Ground-state conditions on ⟨ZZ⟩ for the transverse-field Ising antiferromagnet on a partly diamond-decorated trellis lattice, J = (0.3, 1, 0.8, 0.2), h = 3

Spins 1/2 with Pauli matrices X, Y, Z sit on the infinite trellis lattice with each bond of one kind replaced by a bonded pair of sites, each joined to both its ends. Its 2D cell has six sites (A1, A2, B1 to B4), and A1(1,0) is A1 shifted by (1,0) cells. Each cell's 13 bonds form four symmetry classes:
class 1, J₁ = 0.3: A1–A1(1,0), A2–A2(1,0) (original bonds, making chains)
class 2, J₂ = 1: A1–B1, A1–B2, A1–B3, A1–B4, A2–B1(−1,0), A2–B2, A2–B3(−1,0), A2–B4 (making one-dimensional strands)
class 3, J₃ = 0.8: B1–B3, B2–B4 (making dimers)
class 4, J₄ = 0.2: A1–A2(0,1) (original bonds, making dimers)
H = Σ J ZᵢZⱼ − h Σ Xᵢ counts each bond once, with h = 3. Bound z₁, the mean of ⟨ZZ⟩ over the class-1 bonds, from both sides, for every periodic state that has the least energy per site, e.

Bounds and ranges are rounded outwards (lower ends down, upper ends up). Widths and percentages come from the printed numbers.

Let z₁, z₂, z₃, z₄ be the means of ⟨ZZ⟩ over each class and x(A), x(B) those of ⟨X⟩ over each letter's sites. Then e = 0.1 z₁ + (4/3)z₂ + (4/15)z₃ + (1/30)z₄ − x(A) − 2x(B). A ground state is stationary, ⟨[H, O]⟩ = 0 for any local O. It is also stable, ⟨P†[H, P]⟩ ≥ 0, as no local operator P can lower its energy (Bratteli–Kishimoto–Robinson). Both conditions are linear in the state, so they survive averaging over symmetries.

Call A1 site 0 and its neighbours A1(1,0), A1(−1,0), B1, B2, B3, B4, A2(0,1) sites 1 to 7. Then
  [H, Z₀]/2i = 3Y₀
  [H, Y₀]/2i = −3Z₀ − 0.3 X₀Z₁ − 0.3 X₀Z₂ − X₀Z₃ − X₀Z₄ − X₀Z₅ − X₀Z₆ − 0.2 X₀Z₇
For P = aZ₀ + ibY₀, stability reads a²(3x(A)) + 2ab(3) + b²(3x(A) − 0.6 z₁ − 4z₂ − 0.2 z₄) ≥ 0 for all real a and b. So x(A) > 0 and, since |⟨ZZ⟩| ≤ 1, the determinant gives 3x(A)² + 4.8 x(A) ≥ 3. That alone proves x(A) ≥ 0.480.
Stationarity of Y₀Z₁, with equivalent strings merged, is
  −0.3 x(A) + 3⟨Y₀Y₁⟩ − 3z₁ − 0.3 ⟨X₀Z₁Z₂⟩ − 2⟨X₀Z₁Z₃⟩ − 2⟨X₀Z₁Z₄⟩ − 0.2 ⟨X₀Z₁Z₇⟩ = 0.

Any state bounds e from above. These repeat a unit along the given cell vectors, perhaps with commuting or disjoint gates on top, so that interval arithmetic can evaluate them on the infinite lattice.
optimized unit | repeated by | e ≤
six unentangled spins | (1,0) (0,1) | −3 + 10⁻⁶
six spins with 13 commuting gates exp(−iθSᶻSᶻ), one a bond, in local axes | (1,0) (0,1) | −3.1102
one 12-site cluster | (2,0) (1,−1) | −3.1012
one 12-site cluster joined by one 4-site gate | (2,0) (1,−1) | −3.1135

The matrix ⟨P†Q⟩ over any list of operators is positive semidefinite in every state. A ground state averaged over symmetries keeps its energy, so entries can be equated under translations and 8 point operations, and many vanish or coincide by spin symmetries and time reversal. Optimizing over the remaining entries, or moments, is a semidefinite program, whose dual certificate is verified in interval arithmetic. Lists are centred on A1 and B1, with 1 included, and reach is the sum of an operator's sites' distances from the centre, in bonds. This positivity uses X, Y, Z to reach 2 (78+42); H's own bond strings to reach 5 (76+53); other Pauli strings on bonds to reach 2 (72+40). Stability uses X, Y, Z to reach 1 (24+12); bond strings to reach 1 (63+27). The equations come from those short products O of two listed operators whose commutator needs no new moment. Each row minimizes and maximizes z₁, and also e where no trial energy is assumed.
row | constraints | moments | equations | z₁ | width, of the possible 2 | e | seconds for z₁
1 | positivity, and e at most the unentangled state's | 1257 | 0 | −0.456 to 0.369 | 41% | ≥ −3.1159 | 3
2 | positivity, and e at most the best trial state's | 1257 | 0 | −0.105 to 0.003 | 5.4% | ≥ −3.1159 | 3
3 | positivity and stationarity, with no trial state | 1257 | 22 | −0.827 to 0.823 | 83% | −3.1158 to 3.1705 | 2
4 | row 3, and stability for P on one site | 1257 | 22 | −0.203 to 0.114 | 16% | −3.1158 to −3.0055 | 3
5 | row 3, and stability for sums of one-site operators | 1257 | 22 | −0.089 to −0.009 | 4.0% | −3.1158 to −3.0983 | 3
6 | row 5, with bond strings in those sums | 1496 | 58 | −0.068 to −0.016* | 2.6% | −3.1158 to −3.1022* | 20
7 | row 6 without stationarity | 1496 | 0 | −0.154 to 0.024* | 8.9% | −3.1159 to −3.0706* | 19
8 | row 6, and e at most the best trial state's | 1496 | 58 | −0.063 to −0.030* | 1.7% | ≥ −3.1158 | 21
9 | row 8 with longer lists | 3434 | 305 | −0.063 to −0.030* | 1.7% | ≥ −3.1158 | 44

A * marks a valid bound from a solve that stopped short. A row inherits any bound of a row whose constraints it includes, where that is tighter than its own solve gave. Row 9 takes X, Y, Z to reach 3 (156+114); H's own bond strings to reach 6 (94+65) for positivity and X, Y, Z to reach 2 (78+42) for stability. With no wavefunction at all, the conditions prove e ≤ −3.1022, which beats the unentangled state but not the best one.

The rows' certificates aren't printed. Row 3 gives the best lower bound on e, and a trial state the best upper one. So −3.1158 ≤ e ≤ −3.1135, which is 0.1135 to 0.1158 below the unentangled state's −3.
The result is −0.063 ≤ z₁ ≤ −0.030, from row 8. The unentangled state has 0.000, which is ruled out, and the best trial state has −0.022, which is ruled out. Row 8 also bounds other symmetry-averaged means:
mean | proved range
z₂ | −0.157 to −0.136 (valid, but the solve stopped short)
z₃ | −0.063 to −0.048 (valid, but the solve stopped short)
z₄ | −0.064 to −0.010 (valid, but the solve stopped short)
ZZ on A1–B1(−1,0) (2 steps apart) | −0.016 to 0.008 (valid, but the solve stopped short)
ZZ on A1–A2 (2 steps apart) | 0.047 to 0.076 (valid, but the solve stopped short)
ZZ on A1–B1(0,1) (3 steps apart) | −0.026 to 0.027 (valid, but the solve stopped short)